Γ₈⊗t₂ Jahn–Teller model with anharmonicity: bounds on ⟨N⟩

An electronic quartet is coupled to three degenerate vibrations aᵢ through Hermitian 4×4 matrices with ΓᵢΓₖ + ΓₖΓᵢ = 2δᵢₖ. Their number of quanta, N = Σaᵢ†aᵢ, has no cut-off, and in units of one quantum
H = N + 0.25N(N − 1) + 0.2ΣᵢΓᵢ(aᵢ + aᵢ†).
Enclose ⟨N⟩ in the lowest of the states that H connects to a state with no quanta.

Bounds are rounded outwards (lower ones down, upper ones up), and pivots are rounded down. Widths come from the printed numbers.

With A = ΣΓᵢaᵢ, anticommutation gives AA† + A†A = 2N + 3. So repeated A† generates a chain from N = 0, along which A†A takes the values 0, 3, 2, 5, 4, …. In this chain d(n) = ⟨n|H|n⟩ and β(n) = ⟨n−1|H|n⟩², counting sites from 0.
d(2j) = 2j + 0.25(2j)(2j−1) = j² + 1.5j, β(2j) = 0.04(2j).
d(2j+1) = (2j+1) + 0.25(2j+1)(2j) = j² + 2.5j + 1, β(2j+1) = 0.04(2j+3).
Thus d = 0, 1, 2.5, 4.5, 7, 10, 13.5, 17.5, … and β = 0, 0.12, 0.08, 0.2, 0.16, 0.28, 0.24, 0.36, ….

The lowest state is a trial state for H + εN, whose lowest level therefore obeys E(ε) ≤ E(0) + ε⟨N⟩. So E(0) is needed from above, and E(±ε) from below. The state ψ = (200, −64, 7, −1) has Σψ² = 44146 and Σdψ² = 4096 + 122.5 + 4.5 = 4223, and the links subtract 2(12800√0.12 + 448√0.08 + 7√0.2) ≥ 9127.7, so ⟨H⟩ ≤ (4223 − 9127.7)/44146 ≤ −0.1111. Its own value of N, (4096 + 98 + 3)/44146 ≈ 0.0951, is no bound.

For ε = 0.05, d(2j) = j² + 1.6j and d(2j+1) = j² + 2.6j + 1.05. For any weight q > 0, a link can lower the energy by at most qψ(n)² + (β/q)ψ(n−1)², by a completed square. So H ≥ diag R, with R(n) = d(n) − q(n) − β(n+1)/q(n+1) and q(0) = 0. The weights q(2j) = 0.8(2j) and q(2j+1) = 0.8(2j+3) give
R(2j) = j² + 1.6j − 0.8(2j) − 0.05 = j² − 0.05,
R(2j+1) = j² + 2.6j + 1.05 − 0.8(2j+3) − 0.05 = j² + j − 1.4.
Beyond site 3, R(n) ≥ R(4) = 3.95 ≥ x = −0.1067, so there the pivots of H − x, eliminated inwards by p(n) = d(n) − x − β(n+1)/p(n+1), are at least q(n). From q(4) = 3.2, rounding down:
p(3): 4.7567 − 0.16/3.2 → 4.7067
p(2): 2.7067 − 0.2/4.7067 → 2.6642
p(1): 1.1567 − 0.08/2.6642 → 1.1266
p(0): 0.1067 − 0.12/1.1266 → 0.0001
All are positive, so E(0.05) ≥ −0.1067.

For ε = −0.05, d(2j) = j² + 1.4j and d(2j+1) = j² + 2.4j + 0.95. The same q gives R(2j) = j² − 0.2j − 0.05 and R(2j+1) = j² + 0.8j − 1.5. Beyond site 3, R(n) ≥ R(4) = 3.55 ≥ x = −0.1162, and from q(4) = 3.2:
p(3): 4.4662 − 0.16/3.2 → 4.4162
p(2): 2.5162 − 0.2/4.4162 → 2.4709
p(1): 1.0662 − 0.08/2.4709 → 1.0338
p(0): 0.1162 − 0.12/1.0338 → 0.0001
So E(−0.05) ≥ −0.1162.

Hence ⟨N⟩ ≥ (−0.1067 + 0.1111)/0.05 = 0.088 and ⟨N⟩ ≤ (−0.1111 + 0.1162)/0.05 = 0.102. With more digits in the energies, and ⟨N⟩ ≈ 0.0955 as the scale:
last site kept | ε | lower | upper | width/⟨N⟩
1 | ±0.1 | 0.04 | 0.16 | 1.3
1 | ±0.01 | −0.37 | 0.56 | 9.7
1 | ±0.001 | −4.53 | 4.72 | 97
3 | ±0.1 | 0.088 | 0.104 | 0.17
3 | ±0.01 | 0.0946 | 0.0963 | 0.018
3 | ±0.001 | 0.0948 | 0.0961 | 0.014
5 | ±0.1 | 0.088 | 0.104 | 0.17
5 | ±0.01 | 0.0947 | 0.0963 | 0.017
5 | ±0.001 | 0.09540 | 0.09556 | 0.0017

The curvature −E″(0) ≈ 0.15 adds about 0.15|ε| to the width at small ε, while errors in the energies are divided by |ε|. From the row with last site 5 and ε = ±0.001, 0.09540 ≤ ⟨N⟩ ≤ 0.09556.